Hydrogen in a spherical cavity with a Robin wall: Temple and Lehmann bounds

In atomic units, H = −½∇² − 1/r acts in the 3D continuum region r < 1, with ∂ψ/∂r = ½ψ at r = 1. Enclose E, the second level with ℓ = 0. Levels are counted within that sector.

Bounds, including intermediate ones, are rounded outwards (lower ones down, upper ones up). Gaps and percentages come from the printed numbers.

If E < ρ ≤ E₃, the third level, then (H − E)(H − ρ) ≥ 0. That gives Temple's E ≥ ⟨H⟩ − variance/(ρ − ⟨H⟩) whenever ⟨H⟩ < ρ. A polynomial with two nodes whose local energy Hψ/ψ is proved to exceed 25.9 shows that E₃ does too. Rounding down, take ρ = 25.

Put r = x and write the radial function as f(x). On 0 < x < 1,
  Hf = [−x f″ − 2f′ − 2f]/(2x).
The measure is x² dx, and f needs f′(1) = ½f(1). The first three basis functions are
  f₁ = 1 + x,  Hf₁ = −2/x − 1
  f₂ = 3x − x²,  Hf₂ = −3/x + x
  f₃ = 5x² − 3x³,  Hf₃ = −15 + 13x + 3x²
i, j | ⟨fᵢ, fⱼ⟩ | ⟨fᵢ, Hfⱼ⟩ | ⟨Hfᵢ, Hfⱼ⟩
1, 1 | 31/30 | −9/4 | 19/3
1, 2 | 59/60 | −41/20 | 79/12
2, 2 | 33/35 | −109/60 | 36/5
1, 3 | 19/21 | −9/5 | 359/60
2, 3 | 7/8 | −649/420 | 33/5
3, 3 | 23/28 | −205/168 | 531/70

The 2×2 secular equation 185ε² − 832ε − 2898 = 0 has roots −2.3034 and 6.8008 (rounded up), so E ≤ 6.8008. Lehmann's vector, which maximizes the Temple bound, is near
  f = 16f₁ − 17f₂ = 16 − 35x + 17x²,
  Hf = 19/x − 16 − 17x,
with ⟨H⟩ = 5957/876 ≈ 6.8002 and variance 11.675. Subtracting 11.675/18.200 ≈ 0.6415 gives E ≥ 6.158.
The 3×3 secular equation 1150ε³ − 37625ε² + 124572ε + 500640 = 0 has roots −2.3034, 6.6651 and 28.356 (rounded up), so E ≤ 6.6651. Lehmann's vector is near
  f = 10f₁ − 7f₂ − 4f₃ = 10 − 11x − 13x² + 12x³,
  Hf = 1/x + 50 − 59x − 12x²,
with ⟨H⟩ = 4589/684 ≈ 6.7091 and variance 2.129. Subtracting 2.129/18.29 ≈ 0.1164 gives E ≥ 6.592.

More polynomials close the gap, which is given relative to Δ = E₃ − E ≈ 19.3:
functions | Ritz upper | Temple with Ritz's vector | Lehmann lower | gap/Δ | seconds
2 | 6.81 | 6.15 | 6.15 | 0.034 | 0.002
3 | 6.666 | 6.529 | 6.596 | 0.0036 | 0.003
4 | 6.6343 | 6.6302 | 6.6330 | 6.7e-5 | 0.004
5 | 6.63397 | 6.63351 | 6.63377 | 1.0e-5 | 0.005
7 | 6.63394090 | 6.63394063 | 6.63394076 | 7.3e-9 | 0.008

At ρ = 25, raising the lower bound from 6.596 to 6.63394076 closes 54% of the 3-function gap.

Local-energy bounds on the lowest level at four values of ℓ:
ℓ | lower | upper
0 | −2.304 | −2.303
1 | −0.126 | −0.124
2 | 3.209 | 3.210
3 | 7.715 | 7.716
So E lies above the lowest levels of ℓ = 0, 1 and 2, and below every level of ℓ = 3.